Electrons at fillings 1/6, 1/3 and 4/9 of the lowest Landau level, in an inversion layer

Spin-polarized electrons on the infinite plane are confined to the lowest Landau level, with ν particles per flux quantum. Lengths are in magnetic lengths ℓ, and energies in e²/ℓ. The Coulomb law is averaged over a frozen Fang–Howard profile of density ∝ z² exp(−z/0.4). The pair potential v(r) has the transform v̂(k) = (2π/k)(8 + 3.6k + 0.48k²)/(8(1 + 0.4k)³). We bound ε, the least interaction energy per particle less the uniform mean field, in this projected model.

Bounds are rounded outwards: lower ones and their terms down, and upper ones (the trial states' energies) up. Gaps and percentages come from the printed numbers.

The guiding centres Rⱼ have a structure factor s = ⟨|Σⱼ exp(ik·Rⱼ)|²⟩/N ≥ 0, averaged over angles and without the mean density's peak. Write x = k² and [f] = ∫s f exp(−x/2) dx. A particle has on average aₘ = 2ν − 2(−1)ᵐ + [Lₘ] ≥ 0 partners of relative angular momentum m, with Laguerre's Lₘ(x). The statistics make aₘ = 0 for even m. With U = v̂/(4π), ε = ε₀ + [U]/2, where ε₀ = −½∫U exp(−x/2) dx = −0.41155, rounded down. Since s ≥ 0, any W ≤ U has [W] ≤ [U]. A certificate is a W whose moment the constraints bound from below. Interval arithmetic proves each inequality for all x > 0.

Those are the pair constraints. For three-fermion operators O, ⟨O†O + OO†⟩ ≥ 0 gives matrix conditions on the same unknowns. T2 is for a pair with odd m and a hole with angular momentum j about it, up to some m + j. Its diagonal is aₘ/4 + [ψ] ≥ 1, where ψ = 2(i!/(i + l)!) xˡ Lᵢ⁽ˡ⁾(x)² exp(−x/2), i = min(m, j) and l = |m − j|. T1 is for three particles, up to some total angular momentum, and starts with 3a₁ + a₃ ≥ 16 − 16/(3ν).

ν = 1/6. Use T2 for m = 3 and j = 5, with ψ = (1/10)x²(10 − 10x + (5/2)x² − (1/6)x³)² exp(−x/2).
W = 0.274L₀ + 0.086L₁ + 0.027L₂ + 0.00775L₃ + 0.003ψ = 0.39475 − 0.16325x + 0.05025x²/2 − 0.00775x³/6 + 0.003ψ ≤ U

x | 0.5 | 1 | 1.6 | 4 | 7.3 | 10 | 14.3
U | 0.4516 | 0.2751 | 0.1927 | 0.0917 | 0.0545 | 0.0411 | 0.0297
W | 0.3211 | 0.2563 | 0.1926 | 0.0614 | 0.0515 | −0.0079 | −0.0055

So [W] = 0.4175 − 0.7895ν + 0.086a₁ + 0.007a₃ + 0.003(a₃/4 + [ψ] − 1), and ε ≥ −0.41155 + 0.14295 = −0.26860.

ν = 1/3. Use T2 for m = 1 and j = 2, with ψ = x(2 − x)² exp(−x/2). The optimum with pair constraints alone violates it, with a₁/4 + [ψ] = 0.851.
W = 0.232L₀ + 0.059225L₁ + 0.0115L₂ + 0.0014L₃ + 0.0097ψ = 0.304125 − 0.086425x + 0.0157x²/2 − 0.0014x³/6 + 0.0097ψ ≤ U

x | 0.5 | 1 | 2.4 | 4 | 6.1 | 13.3
U | 0.4516 | 0.2751 | 0.1399 | 0.0917 | 0.0638 | 0.0317
W | 0.2713 | 0.2312 | 0.1398 | 0.0901 | 0.0632 | 0.0156

So [W] = 0.37545 − 0.60825ν + 0.0568a₁ + 0.0014a₃ + 0.0097(a₁/4 + [ψ] − 1), and ε ≥ −0.41155 + 0.08635 = −0.32520.

ν = 4/9.
W = 0.2256L₀ + 0.0533L₁ + 0.0144L₂ + 0.0046L₃ = 0.2979 − 0.0959x + 0.0282x²/2 − 0.0046x³/6 ≤ U

x | 0.5 | 1 | 2 | 3 | 4 | 6 | 10 | 15
U | 0.4516 | 0.2751 | 0.1618 | 0.1166 | 0.0917 | 0.0648 | 0.0411 | 0.0284
W | 0.2534 | 0.2153 | 0.1564 | 0.1164 | 0.0908 | 0.0645 | −0.0178 | −0.5556

So [W] = 0.1178 + 0.0395a₁ + 0.0046(3a₁ + a₃ − 4), and ε ≥ −0.41155 + 0.05890 = −0.35265.

Upper bounds come from Hartree–Fock states. Uniform occupation gives νε₀, and each density wave adds its direct energy less its exchange.

State | ν = 1/6 | ν = 1/3 | ν = 4/9
uniform occupation | −0.0685 | −0.1371 | −0.1829
stripes | −0.2131 (period 5.6) | −0.2740 (period 4.4) | −0.3013 (period 4.2)
triangular Wigner crystal | −0.2463 | −0.2970 | −0.3143
triangular crystal of 2-particle bubbles | −0.1736 | −0.2704 | −0.3042

Optimized lower bounds follow, first from the pair constraints up to a given m, and last with one group of them left out.

Constraints | ν = 1/6 | ν = 1/3 | ν = 4/9 | Time
s ≥ 0 alone | −0.4116 | −0.4116 | −0.4116 | –
m ≤ 1 | −0.2950 | −0.3339 | −0.3559 | 0.05 s
m ≤ 3 | −0.2684 | −0.3265 | −0.3550 | 0.05 s
m ≤ 5 | −0.2599 | −0.3265 | −0.3537 | 0.05 s
m ≤ 7 | −0.2573 | −0.3265 | −0.3537 | 0.06 s
m ≤ 11 | −0.2568 | −0.3257 | −0.3534 | 0.08 s
m ≤ 15 | −0.2567 | −0.3254 | −0.3534 | 0.1 s
m ≤ 19 | −0.2566 | −0.3254 | −0.3534 | 0.1 s
pairs and T1 to 15 | −0.2566 | −0.3254 | −0.3491 | 0.2 s
pairs and T2 to 4 | −0.2566 | −0.3245 | −0.3531 | 0.1 s
pairs and T2 to 10 | −0.2566 | −0.3205 | −0.3417 | 0.4 s
pairs and T1 to 15 and T2 to 16 | −0.2563 | −0.3190 | −0.3406 | 1.2 s
m ≤ 19 without the statistics' zeros | −0.2567 | −0.3262 | −0.3543 | –
m ≤ 19 without aₘ ≥ 0 | −0.3307 | −0.3468 | −0.3576 | –

With gaps relative to the best trial state's gain over uniform occupation:
At ν = 1/6, −0.2563 ≤ ε ≤ −0.2463 (5.6%); T1 and T2 close 2.9% of the gap that pairs leave.
At ν = 1/3, −0.3190 ≤ ε ≤ −0.2970 (14%); T1 and T2 close 23% of the gap that pairs leave.
At ν = 4/9, −0.3406 ≤ ε ≤ −0.3143 (20%); T1 and T2 close 33% of the gap that pairs leave.

The first amplitudes at the relaxations' optima are uncertified, and 0 means under 0.0005.

m | 1 | 3 | 5 | 7
pseudopotential Vₘ | 0.402 | 0.267 | 0.213 | 0.183
ν = 1/6: aₘ with pair constraints | 0 | 0 | 0 | 0
with T1 and T2 | 0 | 0 | 0 | 0
in the best trial state | 0.002 | 0.05 | 0.29 | 0.81
ν = 1/3: aₘ with pair constraints | 0 | 0.38 | 4.95 | 0.91
with T1 and T2 | 0 | 1.52 | 2.24 | 1.13
in the best trial state | 0.28 | 1.40 | 2.08 | 1.52
ν = 4/9: aₘ with pair constraints | 0 | 3.39 | 3.17 | 0
with T1 and T2 | 0.35 | 3.07 | 1.90 | 1.01
in the best trial state | 0.83 | 2.31 | 2.05 | 1.29